Concavity in a coupling for the Bose–Hubbard model on an open chain of three sites

The bonds ⟨ij⟩ are 1–2, 2–3. N bosons have H = −Σ t(bᵢ†bⱼ + bⱼ†bᵢ) + Σ U nᵢ(nᵢ − 1)/2. Bound the lowest eigenvalue E(U) over the whole range given, and at its midpoint the ground-state mean O of dH/dU, which is Σ nᵢ(nᵢ − 1)/2.
  (a) N = 4; t = 3; 0 ≤ U ≤ 2
  (b) N = 4; t = 1; 1 ≤ U ≤ 5

Bounds are rounded outwards (lower ones down, upper ones up). Percentages come from the rounded numbers as printed.

(a) Use the symmetric wavefunction ψ of the N positions, labelled by the sites' occupations. A hop from a site with n bosons then carries a factor n. No off-diagonal element is positive, so by Perron–Frobenius some ground state is nonnegative and has every symmetry. Up to the site permutation (1 3), the amplitudes (with their weights) are ψ₁ on 400 (2), ψ₂ on 310 (8), ψ₃ on 301 (8), ψ₄ on 220 (12), ψ₅ on 211 (24), ψ₆ on 202 (6), ψ₇ on 130 (8), ψ₈ on 121 (12), ψ₉ on 040 (1). The weight w counts the configurations that share an amplitude, times N!/Π nᵢ!. H is symmetric for the squared norm Σ wψ², and ⟨H⟩ = Σ wψ(Hψ)/Σ wψ². On the amplitudes, H acts as
  (Hψ)₁ = 6Uψ₁ − 12ψ₂
  (Hψ)₂ = −3ψ₁ + 3Uψ₂ − 3ψ₃ − 9ψ₄
  (Hψ)₃ = −3ψ₂ + 3Uψ₃ − 9ψ₅
  (Hψ)₄ = −6ψ₂ + 2Uψ₄ − 6ψ₅ − 6ψ₇
  (Hψ)₅ = −3ψ₃ − 3ψ₄ + Uψ₅ − 3ψ₆ − 6ψ₈
  (Hψ)₆ = −12ψ₅ + 2Uψ₆
  (Hψ)₇ = −9ψ₄ + 3Uψ₇ − 9ψ₈ − 3ψ₉
  (Hψ)₈ = −12ψ₅ − 6ψ₇ + Uψ₈
  (Hψ)₉ = −24ψ₇ + 6Uψ₉

For any positive ψ, the lowest level is a weighted average of the entry-by-entry ratios Hψ/ψ, as the overlap of ψ with that nonnegative ground state shows. So the least ratio is a lower bound (Barta). Barta's bound at the two ends:
  at U = 0, ψ = (12, 17, 12, 24, 17, 12, 34, 24, 48) gives Hψ = (−204, −288, −204, −408, −288, −204, −576, −408, −816) and E ≥ −17
  at U = 2, ψ = (13, 26, 23, 42, 40, 29, 53, 53, 51) gives Hψ = (−156, −330, −300, −546, −520, −364, −690, −692, −660) and E ≥ −692/53 ≥ −13.06
A minimum of linear functions is concave, so in between E lies above the chord through these bounds: E ≥ −17 + 1.97U.

The trial state (4, 6, 5, 10, 8, 6, 13, 11, 15) gives
  E ≤ [−576 − 5616 − 3600 − 19440 − 24768 − 3456 − 24336 − 22968 − 4680 + (192 + 864 + 600 + 2400 + 1536 + 432 + 4056 + 1452 + 1350)U]/(32 + 288 + 200 + 1200 + 1536 + 216 + 1352 + 1452 + 225) = (−109440 + 12882U)/6501,
so −15.030 ≤ E(1) ≤ −14.85. The midpoint's ground state is a trial state at both ends, so E(midpoint ± s) ≤ E(midpoint) ± sO. Thus (−13.06 + 14.85) ≤ O ≤ (−14.85 + 17), or 1.790 ≤ O ≤ 2.150. Numerically (uncertified) E(1) ≈ −14.863 and O ≈ 1.980, so the range is 18% of |O|.

(b) Now
  (Hψ)₁ = 6Uψ₁ − 4ψ₂
  (Hψ)₂ = −ψ₁ + 3Uψ₂ − ψ₃ − 3ψ₄
  (Hψ)₃ = −ψ₂ + 3Uψ₃ − 3ψ₅
  (Hψ)₄ = −2ψ₂ + 2Uψ₄ − 2ψ₅ − 2ψ₇
  (Hψ)₅ = −ψ₃ − ψ₄ + Uψ₅ − ψ₆ − 2ψ₈
  (Hψ)₆ = −4ψ₅ + 2Uψ₆
  (Hψ)₇ = −3ψ₄ + 3Uψ₇ − 3ψ₈ − ψ₉
  (Hψ)₈ = −4ψ₅ − 2ψ₇ + Uψ₈
  (Hψ)₉ = −8ψ₇ + 6Uψ₉

Barta's bound at the two ends:
  at U = 1, ψ = (9, 21, 21, 36, 39, 27, 44, 51, 36) gives Hψ = (−30, −75, −75, −136, −147, −102, −165, −193, −136) and E ≥ −193/51 ≥ −3.79
  at U = 5, ψ = (1, 5, 10, 15, 43, 20, 16, 56, 5) gives Hψ = (10, 19, 16, 22, 58, 28, 22, 76, 22) and E ≥ 58/43 ≥ 1.34
The chord gives E ≥ −5.0725 + 1.2825U.

The trial state (0, 2, 4, 6, 12, 7, 7, 15, 3) gives
  E ≤ [−352 − 1216 − 3024 − 13536 − 2016 − 3696 − 11160 − 168 + (96 + 384 + 864 + 3456 + 588 + 1176 + 2700 + 54)U]/(32 + 128 + 432 + 3456 + 294 + 392 + 2700 + 9) = (−35168 + 9318U)/7443,
so −1.225 ≤ E(3) ≤ −0.96. The ends then give (1.34 + 0.96)/2 ≤ O ≤ (−0.96 + 3.79)/2, or 1.150 ≤ O ≤ 1.415. Numerically E(3) ≈ −0.974 and O ≈ 1.238, so the range is 21% of |O|.